Superlattice of three kinds of layer, with ε₁, ε₂, ε₃, ε₄, ε₅, ε₆, ε₇ and ε₈

An infinite stack has layers of kinds A, B and C. A bracket is 1 if the layers that end at i match it, forwards or backwards, and 0 otherwise, where a dot matches any layer. The energy is the sum over i of w = ε₁[B] + ε₂[C] + ε₃[AB] + ε₄[AC] + ε₅[BC] + ε₆[A.A] + ε₇[ABA] + ε₈[ABC]. Bound the least energy per layer, E₀, over all sequences, for (ε₁, ε₂, ε₃, ε₄, ε₅, ε₆, ε₇, ε₈) = (1, 8, 6, −8, −5, 5, 2, 5), (7, 4, −5, 7, 3, 3, 6, 5) and (1, 1, 1, 1, 1, 2, 2, −2).

A sequence is a walk v → v′ on 9 states, the last two symbols, and w(x) is the cost of appending x. For any function u, u(v′) − u(v) telescopes, so E₀ ≥ min [w + u(v′) − u(v)] over all steps. Any cycle's mean cost is an upper bound, and the best u reaches the minimum mean cycle.

For (1, 8, 6, −8, −5, 5, 2, 5), no step is cheaper than appending A to BC, so E₀ ≥ −8. Let fₖ(v) = min [w + fₖ₋₁(v′)], with f₀ = 0, be the least cost of k steps from v.

v | w(A) | w(B) | w(C) | f₁ | f₂ | f₃ | f₄
AA | 5 | 7 | 0 | 0 | −4 | −3 | −9
AB | 13 | 1 | 8 | 1 | 0 | −4 | −4
AC | −3 | −4 | 8 | −4 | −3 | −9 | −9
BA | 0 | 7 | 0 | 0 | −4 | −4 | −9
BB | 6 | 1 | 3 | 1 | −5 | −5 | −9
BC | −8 | −4 | 8 | −8 | −8 | −12 | −12
CA | 0 | 7 | 0 | 0 | −4 | −4 | −9
CB | 11 | 1 | 3 | 1 | −5 | −5 | −9
CC | −8 | −4 | 8 | −8 | −8 | −12 | −12

Cutting the walk into free pieces of k steps gives E₀ ≥ min fₖ/k = −8, −4, −4, −3. Karp's algorithm finds the cycle (ACBC), which gives E₀ ≤ −9/4, leaving gaps of 47%, 14%, 14%, 6.1%. Gaps are relative to the full range of the energy per layer, from the minimum to the maximum mean cycle, 49/4. Take u = min [fₖ + (9/4)k] over k = 0 to 4. Then no excess Δ = w + u(v′) − u(v) + 9/4 is negative:

v | u | Δ(A) | Δ(B) | Δ(C)
AA | 0 | 29/4 | 37/4 | 0
AB | 0 | 61/4 | 11/4 | 9/2
AC | −9/4 | 3/2 | 0 | 27/4
BA | 0 | 9/4 | 37/4 | 0
BB | −1/2 | 35/4 | 13/4 | 0
BC | −23/4 | 0 | 7/2 | 41/4
CA | 0 | 9/4 | 37/4 | 0
CB | −1/2 | 55/4 | 13/4 | 0
CC | −23/4 | 0 | 7/2 | 41/4

Δ vanishes along BC → CA → AC → CB → BC, which repeats (ACBC), so E₀ = (ε₁ + 2ε₂ + 2ε₄ + 2ε₅)/4 = −9/4. No other cycle ties. A cheapest fault, …(ACBC) ACACBC (ACBC)…, pays 3/2 on AC → CA. Now vary ε₂ alone. As E₀ is concave, certificates at the crossings and limits (not shown) prove the whole table.

a ground state | E₀ | range
(C) | ε₂ | ε₂ ≤ −16
(ACC) | (2ε₂ − 16)/3 | −16 ≤ ε₂ ≤ −11/2
(ACBC) | (2ε₂ − 25)/4 | −11/2 ≤ ε₂ ≤ 25/2
(AACBC) | (2ε₂ − 25)/5 | 25/2 ≤ ε₂ ≤ 15
(B) | 1 | ε₂ ≥ 15

For (7, 4, −5, 7, 3, 3, 6, 5), no step is cheaper than appending A to BB, so E₀ ≥ −5.

v | w(A) | w(B) | w(C) | f₁ | f₂ | f₃ | f₄
AA | 3 | 2 | 11 | 2 | 5 | 4 | 4
AB | 4 | 7 | 12 | 4 | 2 | 2 | 4
AC | 10 | 10 | 4 | 4 | 8 | 10 | 12
BA | 0 | 2 | 11 | 0 | 2 | 4 | 4
BB | −5 | 7 | 7 | −5 | −5 | −3 | −1
BC | 7 | 10 | 4 | 4 | 7 | 9 | 11
CA | 0 | 2 | 11 | 0 | 2 | 4 | 4
CB | 0 | 7 | 7 | 0 | 0 | 2 | 4
CC | 7 | 10 | 4 | 4 | 7 | 9 | 11

So E₀ ≥ min fₖ/k = −5, −5/2, −1, −1/4. Karp's algorithm finds the cycle (AABB), which gives E₀ ≤ 1, leaving gaps of 63%, 37%, 21%, 13%. Gaps are relative to the full range, 19/2. Take u = min [fₖ − k] over k = 0 to 4. Then no excess Δ = w + u(v′) − u(v) − 1 is negative:

v | u | Δ(A) | Δ(B) | Δ(C)
AA | 0 | 2 | 0 | 10
AB | −1 | 3 | 0 | 12
AC | 0 | 8 | 7 | 3
BA | −1 | 0 | 1 | 11
BB | −7 | 0 | 6 | 13
BC | 0 | 5 | 7 | 3
CA | −1 | 0 | 1 | 11
CB | −2 | 0 | 1 | 8
CC | 0 | 5 | 7 | 3

Δ vanishes along BB → BA → AA → AB → BB, which repeats (AABB), so E₀ = (ε₁ + ε₃)/2 = 1. No other cycle ties. A cheapest fault, …(AABB) ABB (AABB)…, pays 1 on BA → AB. Now vary ε₃ alone.

a ground state | E₀ | range
(AB) | 8 + ε₃ | ε₃ ≤ −10
(ABB) | (14 + 2ε₃)/3 | −10 ≤ ε₃ ≤ −7
(AABB) | (7 + ε₃)/2 | −7 ≤ ε₃ ≤ −1
(A) | 3 | ε₃ ≥ −1

For (1, 1, 1, 1, 1, 2, 2, −2), no step is cheaper than appending A to CB, so E₀ ≥ 1 − 2 = −1.

v | w(A) | w(B) | w(C) | f₁ | f₂ | f₃ | f₄
AA | 2 | 2 | 2 | 2 | 2 | 3 | 3
AB | 5 | 1 | 0 | 0 | 1 | 1 | 1
AC | 3 | 2 | 1 | 1 | 1 | 1 | 2
BA | 0 | 2 | 2 | 0 | 2 | 2 | 3
BB | 1 | 1 | 2 | 1 | 1 | 2 | 3
BC | 1 | 2 | 1 | 1 | 1 | 1 | 2
CA | 0 | 2 | 2 | 0 | 2 | 2 | 3
CB | −1 | 1 | 2 | −1 | −1 | 1 | 1
CC | 1 | 2 | 1 | 1 | 1 | 1 | 2

So E₀ ≥ min fₖ/k = −1, −1/2, 1/3, 1/4. Karp's algorithm finds the cycle (AABCB), which gives E₀ ≤ 3/5, leaving gaps of 55%, 38%, 9.2%, 12%. Gaps are relative to the full range, 29/10. Take u = min [fₖ − (3/5)k] over k = 0 to 4. Then no excess Δ = w + u(v′) − u(v) − 3/5 is negative:

v | u | Δ(A) | Δ(B) | Δ(C)
AA | 0 | 7/5 | 0 | 3/5
AB | −7/5 | 26/5 | 8/5 | 0
AC | −4/5 | 13/5 | 0 | 2/5
BA | −3/5 | 0 | 3/5 | 6/5
BB | −1/5 | 0 | 2/5 | 4/5
BC | −4/5 | 3/5 | 0 | 2/5
CA | −3/5 | 0 | 3/5 | 6/5
CB | −11/5 | 0 | 12/5 | 14/5
CC | −4/5 | 3/5 | 0 | 2/5

Δ vanishes along CB → BA → AA → AB → BC → CB, which repeats (AABCB), so E₀ = (2ε₁ + ε₂ + 2ε₃ + 2ε₅ + 2ε₈)/5 = 3/5. No other cycle ties. A cheapest fault, …(AABCB) AABCCB (AABCB)…, pays 2/5 on BC → CC. Now vary ε₄ alone.

a ground state | E₀ | range
(AC) | (3 + 2ε₄)/2 | ε₄ ≤ −5/2
(ACC) | (2 + 2ε₄)/3 | −5/2 ≤ ε₄ ≤ −1
(AACC) | (1 + ε₄)/2 | −1 ≤ ε₄ ≤ 0
(AABC) | (2 + ε₄)/4 | 0 ≤ ε₄ ≤ 2/5
(AABCB) | 3/5 | ε₄ ≥ 2/5